A donor in a prolate valley and a parabolic well

The masses along x, y and z are 1, 1 and 20. In effective atomic units H = ½p_x² + ½p_y² + 0.025p_z² + 0.00625z² − 1/r. Enclose E, the second level with L_z = m = 2 and even parity under z → −z, in the 3D continuum.

Bounds are rounded outwards (lower ones down, upper ones up). Gaps and percentages come from the printed numbers.

Without the attraction the spectrum starts at E₀ = 0.0125, the zero-point energy of the well.

Lowering every inverse mass to 0.05 and dropping the harmonic term leaves a Coulomb level with n = 4, so E ≥ −1/(2·0.05·4²) ≥ −0.62500.

To prove E ≥ ε, show that H − ε has at most one negative eigenvalue. For a share t of the kinetic energy, write H − ε = [t(p² + λ²)/2 − 1/r] + W. The bracket is diagonal in the Sturmians, which are Coulomb functions with the common exponent λ and ⟨1/r⟩ = 1. Its entries are tλn − 1, with n = radial nodes + ℓ + 1, so only the first few are negative. W is a sum of squares ‖Xψ‖². Projecting each Xψ on a few Sturmians can only lower it, and leaves a finite matrix (Bazley–Fox).

Take t = 0.05, λ = 2.9 and ε = −0.21026, so that W = 0.475(p_x² + p_y²) + 0.00625z² + 0.00001. Drop the last term, which is positive. Let c₁ to c₈ be ψ's coefficients on (nℓ) = 3d, 4d, 5d, 5g, 6d, 6g, 7d, 7g. The bracket is nonnegative on all others, and on these it gives
  −0.565c₁² − 0.42c₂² − 0.275c₃² − 0.275c₄² − 0.13c₅² − 0.13c₆² + 0.015c₇² + 0.015c₈².
Projected on n ≤ 5, the term in p_x² + p_y² adds
  3.490(c₁ + (17√6/114)c₂ − 0.1149c₃ + (25√7/266)c₄ − (2√14/133)c₅ + 0.07863c₆)²
  + 3.698(c₂ + (9√14/119)c₃ − (√42/714)c₄ − (4√21/119)c₅ + 0.2153c₆)²
  + 2.500(c₃ − (√3/54)c₄ + (√6/4)c₅ − (√30/54)c₆)²
  + 1.531(c₄ + (√10/10)c₆)²
  + 1.378(c₅)²
  + 1.378(c₆)².
The term in z² adds
  0.001538(c₁ − (√6/2)c₂ + (√21/7)c₃ + (5√7/7)c₄ − (√14/28)c₅ − (√70/14)c₆)²
  + 0.002306(c₂ − (3√14/7)c₃ − (10√42/63)c₄ + (3√21/14)c₅ + 2.114c₆ − (√21/21)c₇ − (√2310/63)c₈)².
The sum has the diagonal 2.93, 3.75, 2.57, 1.48, 2.29, 1.63, 0.0151, 0.0163. Eliminating c₈ down to c₁ gives the pivots 0.016, 0.015, 1.63, 2.24, 1.30, 1.70, 2.26, 1.69. With no negative pivots, E ≥ −0.21026.

Now every square is projected on n ≤ N + 1 and ℓ ≤ max ℓ + 1. The upper bound is Rayleigh–Ritz's on n ≤ N, with its own λ, and both are checked in interval arithmetic.
N | max ℓ | functions | λ | t | lower | upper | gap/binding | seconds, given λ
4 | 3 | 2 | 2.9 | 0.05 | −0.22 | 0.10 | 8.1 | 0.05
5 | 4 | 4 | 2.5 | – | none found | 0.0512 | – | 0.1
7 | 6 | 9 | 2 | – | none found | 0.0138 | – | 0.1
9 | 8 | 16 | 2 | 0.042 | −0.083 | −0.002 | 2.0 | 0.05
12 | 11 | 30 | 1.5 | 0.045 | −0.050 | −0.012 | 0.96 | 0.05
16 | 15 | 56 | 1.2 | 0.049 | −0.0352 | −0.0199 | 0.38 | 0.06
22 | 19 | 108 | 1.5 | 0.031 | −0.0308 | −0.0236 | 0.18 | 0.1
30 | 23 | 198 | 1.5 | 0.029 | −0.0286 | −0.0254 | 0.081 | 0.1
42 | 29 | 378 | 2 | 0.017 | −0.02771 | −0.02670 | 0.025 | 0.3
57 | 37 | 684 | 2.5 | 0.011 | −0.02749 | −0.02725 | 0.0060 | 1
λ and t are only roughly tuned in each row, so a row can do worse than an earlier bound. The binding energy obeys 0.03975 ≤ E₀ − E ≤ 0.03999, and relative gaps use its lower end. The earlier lower bounds fall short of the best upper one by 1500% (heaviest mass) and 460% (the worked projection).

At N = 30 and ε = −0.0286, W = 0.4855(p_x² + p_y²) + 0.0105|p_z − ½iz|² + 0.003625z² + 0.001225. Without the term in p_x² + p_y², the bound is −1.02; without |p_z − ½iz|², the bound is −0.0313; without z², the bound is −0.0323.

Keeping only the lowest angular momenta, at N = 30 and the same λ, with t searched afresh:
max ℓ | its weight in ψ at N = 57 (uncertified) | lower | upper
2 | 0.3289 | none found | 0.0835
4 | 0.1874 | none found | 0.0294
6 | 0.1357 | none found | 0.0066
8 | 0.1014 | none found | −0.0055
10 | 0.0752 | −0.050 | −0.012

The best Ritz function's moments (uncertified) are ⟨1/r⟩ ≈ 0.0804, ⟨x² + y²⟩ ≈ 314, ⟨z²⟩ ≈ 1.04, ⟨p_x² + p_y²⟩ ≈ 0.0804 and ⟨p_z²⟩ ≈ 0.261.

Other levels, bounded the same way:
sector | level | lower | upper | level − E ≥ | ≤
m = 0, even in z | 1 | −1.050929 | −1.050888 | −1.023679 | −1.023398
m = 1, even in z | 1 | −0.181448 | −0.181447 | −0.154198 | −0.153957
m = 2, even in z | 1 | −0.064744 | −0.064730 | −0.037494 | −0.037240

Varying the coefficient of z²:
coefficient of z² | E₀ | binding at least | at most
0.001 | 0.005 | 0.045320 | 0.045338
0.004 | 0.01 | 0.03961 | 0.04006
0.00625 | 0.0125 | 0.03975 | 0.03999